Zero-point isotope shift between ²⁰⁹Bi³⁵Cl and ²⁰⁹Bi³⁷Cl

The ³Σ⁻ state of ²⁰⁹Bi³⁵Cl, not rotating and with electron spin ignored, is modelled in cm⁻¹ on the whole line by

H = −1.10297 d²/dx² + V, V = 25700y² + 1600y⁴ − 500y⁵, y = 1 − e⁻ˣ < 1.

Here x = 1.4(r − 2.463) for a bond length r in Å, and the reduced mass 29.9563 u gives the kinetic coefficient K = 1.10297. V was fitted to CCSD(T)/def2-TZVPP energies from 2.25 to 2.77 Å (rms error 1 cm⁻¹ about its unrounded minimum) and made to keep a single well outside that range; the rounded numbers define H.

For ²⁰⁹Bi³⁷Cl (reduced mass 31.4099 u) V is the same and K = 1.05193. With E(K) the lowest eigenvalue, bound Δ = E(1.10297) − E(1.05193), and the rms spread of r in ²⁰⁹Bi³⁵Cl. All claims are about this model, not about experiment.

Bounds, including derived ones and any figure marked "at least", are rounded outwards (lower ones down, upper ones up). Percentages of Δ come from the printed bounds, and ⟨V⟩ is the printed upper bound less the kinetic energy.

Sturm's theorem gives V ≥ 25710y² − 0.02, a Morse curve, so at each K used below

E(K) ≥ √(25710K) − K/4 − 0.02.

This is 168.1006 for ²⁰⁹Bi³⁵Cl and 164.1710 for ²⁰⁹Bi³⁷Cl. The state exp(−px − be⁻ˣ) has kinetic energy Kp/2. For ²⁰⁹Bi³⁵Cl, p = 152.2 and b = 152.7 give 83.9360170 and ⟨V⟩ ≈ 84.2033710, so E ≤ 168.1393880, with energy variance 0.01219. For ²⁰⁹Bi³⁷Cl, p = 155.9 and b = 156.4 give 81.9979435 and ⟨V⟩ ≈ 82.2101599, so E ≤ 164.2081034, with energy variance 0.007444. From V ≥ 25700y², the next levels are at least 502.6 and 490.8. Temple's inequality subtracts 0.01219/334.46 and 0.007444/326.59, leaving the lower bounds 168.1393514 and 164.2080806.

Subtracting gives 3.892 ≤ Δ ≤ 3.969 with the Morse bound. But H is linear in K, so E(K) is concave, and the slope Δ/0.05104 lies between those of chords reaching a distance h further out on either side, to fictitious masses. Errors in E are then multiplied by 0.05104/h, while curvature costs more as h grows. With h = 0.04, the Morse formula gives E(1.14297) ≥ 171.117 and E(1.01193) ≥ 161.024, so

(171.117 − 168.139388)/0.04 ≤ Δ/0.05104 ≤ (164.2081034 − 161.024)/0.04, or 3.79 ≤ Δ ≤ 4.07.

The table repeats this with three grades of bound on E, each also calculated at the fictitious masses. The last multiplies the trial state by a sextic in y (6 ms per mass), which gives [168.1393762, 168.1393763] and [164.2080976, 164.2080977] for the two real ones.

Δ from | Morse | Temple | Temple, 7 functions
subtraction | [3.892, 3.969] | [3.931248, 3.931308] | [3.9312785, 3.9312787]
h = 0.5 | [3.5, 4.7] | [3.5, 4.7] | [3.5, 4.7]
h = 0.2 | [3.71, 4.20] | [3.72, 4.19] | [3.72, 4.19]
h = 0.04 | [3.79, 4.07] | [3.85, 4.02] | [3.85, 4.02]
h = 0.01 | [3.67, 4.18] | [3.87, 3.99] | [3.87, 3.99]
h = 0.002 | [2.8, 5.0] | [3.882, 3.982] | [3.883, 3.981]

With the Morse bound, subtraction (2.0% of Δ) beats the best chords (7.1%, at h = 0.04). With Temple's, subtraction (0.0015% of Δ) beats the best chords (2.5%, at h = 0.002). With 7 functions, subtraction (5.1×10⁻⁶% of Δ) beats the best chords (2.5%, at h = 0.002). The table's best ends give 3.9312785 ≤ Δ ≤ 3.9312787 cm⁻¹. The harmonic rule √25700·(√1.10297 − √1.05193) = 3.94166 is too high by at least 0.010; less the Morse term 0.05104/4 it is 3.92890, too low by at least 0.0023.

The slope dE/dK is ⟨−d²/dx²⟩. Chords to K = 1.10297 ± 0.001, with 11 functions, put it between 76.102 and 76.137, so Heisenberg's inequality gives Var x ≥ 1/(4·76.137). In the other direction, the sum rule Σₙ(Eₙ − E₀)|x₀ₙ|² = 1.10297 gives Var x ≤ 1.10297/(E₁ − E₀). From V ≥ 25800y² − 2, E₂ ≥ 834, and Lehmann's method with 10 functions proves E₁ − E₀ ≥ 334.725. Dividing by the scale 1.4 Å⁻¹, the rms spread of r in ²⁰⁹Bi³⁵Cl lies in [4.0930, 4.1003] pm. A grid solution has 4.0969 pm, with 0.33% of the sum rule beyond n = 1 (both uncertified). The harmonic value 4.08804 pm is too low by at least 0.0049 pm.

Gaps and ratios use the printed bounds unless stated. Intermediate decimals and uncertified values are each rounded from full precision.